Cutting an acyclic C₁₃H₁₅ radical into fragments: lower bounds in the extended Hubbard model

The molecule is C₁₃H₁₅, with the SMILES [CH2]C(=C)C=CC=CC=C(C=C)C=C. Its 13 carbons, numbered in that order, have one π orbital each, and the 12 bonds are 1–2–3, 4–5–…–11, 12–13, 2–4 and 9–12. The Hamiltonian is H = −t Σ hᵢⱼ + U Σ nᵢ↑nᵢ↓ + V Σ (nᵢ − 1)(nⱼ − 1), where hᵢⱼ = Σσ (c†ᵢσ cⱼσ + h.c.) hops along a bond. Here t = 1, U = 6 and V = 1 on the bonds, so energies are in units of t.

We bound E₀, the lowest energy of this finite lattice model with 13 π electrons, using interacting pieces of at most five atoms.

Bounds are rounded outwards (lower ones down, upper ones up, after a tiny safety margin that can shift even round values). Gaps and percentages come from the printed numbers.

From above, the best determinant found gives −4.559 and a matrix-product state of bond dimension 200 gives E₀ ≤ −5.795, with a hopping energy of −10.2. For a lower bound, put xᵢ = nᵢ − 1 and qᵢ = xᵢ²/2. Since Σxᵢ = 0, the on-site terms equal 6Σqᵢ. If H is cut into pieces, E₀ is at least the sum of their lowest eigenvalues, each taken over all electron numbers N and spins S (Anderson's bound).

Start with the stars (an atom and its neighbours). A piece that lies inside a larger one is dropped. Each term is shared equally among those of the nine pieces that contain it. Like pieces share a row.

piece | how many | N, S | energy ≥
−(h₁₂ + h₂₃) − (1/2)h₂₄ + 6(q₁ + q₃) + 3q₂ + 2q₄ + x₁x₂ + x₂x₃ + (1/2)x₂x₄ | 1 | 4, 1 | −1.4526
−(1/2)(h₂₄ + h₄₅) + 3q₂ + 2(q₄ + q₅) + (1/2)(x₂x₄ + x₄x₅) | 1 | 3, 1/2 | −0.6732
−(1/2)(h₄₅ + h₅₆) + 2(q₄ + q₅ + q₆) + (1/2)(x₄x₅ + x₅x₆) | 3 | 3, 1/2 | −0.7321
−(1/2)(h₇₈ + h₈₉) + 2(q₇ + q₈) + (3/2)q₉ + (1/2)(x₇x₈ + x₈x₉) | 1 | 3, 1/2 | −0.7733
−(1/2)(h₈₉ + h₉,₁₀ + h₉,₁₂) + 2q₈ + (3/2)q₉ + 3(q₁₀ + q₁₂) + (1/2)(x₈x₉ + x₉x₁₀ + x₉x₁₂) | 1 | 4, 1 | −0.9158
−(1/2)h₉,₁₀ − h₁₀,₁₁ + (3/2)q₉ + 3q₁₀ + 6q₁₁ + (1/2)x₉x₁₀ + x₁₀x₁₁ | 2 | 3, 1/2 | −1.0489

So E₀ ≥ −1.4526 − 0.6732 − 3×0.7321 − 0.7733 − 0.9158 − 2×1.0489 = −8.1090. The pieces' ground states disagree: ⟨h₂₄⟩ is 0.58 in {1, 2, 3, 4} but 0.90 in {2, 4, 5} (the symmetry-averaged trial state has 0.59), and ⟨q₉⟩ is 0.036 in {9, 10, 11} but 0.146 in {8, 9, 10, 12} (the trial state has 0.088). Moving a little of a term to the piece where it contributes the higher energy raises the sum.

The next table tunes the shares, then adds a free-electron piece that spans the whole graph (its minimum is −Σ|one-electron levels|), and then lets overlapping pieces trade terms Sᵢ·Sⱼ, xᵢxⱼ and longer hops that cancel in the sum.

pieces | how many | atoms in each | equal | tuned | free piece | trades | gap/hopping energy | seconds
bonds | 12 | 2 | −14.304 | −14.037 | −11.573 | −11.573 | 57% | 1.6
stars | 9 | 3–4 | −8.109 | −6.684 | −6.684 | −6.657 | 8.5% | 3.4
connected triples | 13 | 3 | −8.923 | −7.405 | −7.405 | −7.366 | 15% | 3.7
connected sets of four | 14 | 4 | −8.564 | −6.461 | −6.461 | −6.372 | 5.7% | 6.5
bonds with all their neighbours | 8 | 4–5 | −8.065 | −6.301 | −6.301 | −6.241 | 4.4% | 9.8

For the bonds with all their neighbours, the three steps remove 78%, 0% and 3% of the equal shares' gap.

Here is a whole certificate on the bonds with all their neighbours, with the shares from the column “tuned” rounded. Copies are images under the symmetries of H. A piece's slack is its mean in the symmetry-averaged trial state less its bound.

piece | copies | N, S | energy ≥ | slack
−(h₁₂ + h₂₃ + h₂₄) − 0.4h₄₅ + 6(q₁ + q₂ + q₃) + 4.67q₄ − 0.32q₅ + x₁x₂ + x₂x₃ + x₂x₄ + 0.21x₄x₅ | 1 | 5, 1/2 | −1.657 | 0.052
0.01(q₄ + q₅) | 1 | 2, 0 or 2, 1 | −0.001 | 0.002
−0.6h₄₅ − 0.95h₅₆ − 0.45h₆₇ + 1.32q₄ + 6.32q₅ + 4.64q₆ − 0.34q₇ + 0.79x₄x₅ + 1.07x₅x₆ − 0.08x₆x₇ | 1 | 4, 0 | −1.129 | 0.155
−0.05h₅₆ − 0.06h₆₇ − 0.01h₇₈ − 0.01q₅ + 0.3q₆ + 0.4q₇ + 0.06q₈ − 0.07x₅x₆ + 0.05x₆x₇ + 0.14x₇x₈ | 1 | 4, 0 | −0.067 | 0.012
−0.49h₆₇ − 0.92h₇₈ − 0.47h₈₉ + 1.06q₆ + 5.88q₇ + 4.85q₈ − 0.34q₉ + 1.03x₆x₇ + 0.86x₇x₈ − 0.15x₈x₉ | 1 | 3, 1/2 or 5, 1/2 | −1.047 | 0.161
−0.07h₇₈ − 0.11h₈₉ − 0.02(h₉,₁₀ + h₉,₁₂) + 0.06q₇ + 0.71q₈ + 0.54q₉ + 0.02(q₁₀ + q₁₂) + 0.09x₈x₉ + 0.11(x₉x₁₀ + x₉x₁₂) | 1 | 4, 0 or 6, 0 | −0.111 | 0.021
−0.21h₈₉ − 0.83h₉,₁₀ − 0.15h₉,₁₂ − h₁₀,₁₁ + 0.19q₈ + 2.9q₉ + 5.89q₁₀ + 6q₁₁ + 0.09q₁₂ + 0.53x₈x₉ + 0.31x₉x₁₀ + 0.58x₉x₁₂ + x₁₀x₁₁ | 2 | 4, 0 or 6, 0 | −1.150 | 0.057

So E₀ ≥ −1.657 − 0.001 − 1.129 − 0.067 − 1.047 − 0.111 − 2×1.150 = −6.312. The slacks of all copies add up to 0.517, which is this certificate's gap, and 31% of that lies in the piece on {6, 7, 8, 9}. The best entry in the table of all the cuts gives −6.241 ≤ E₀ ≤ −5.795.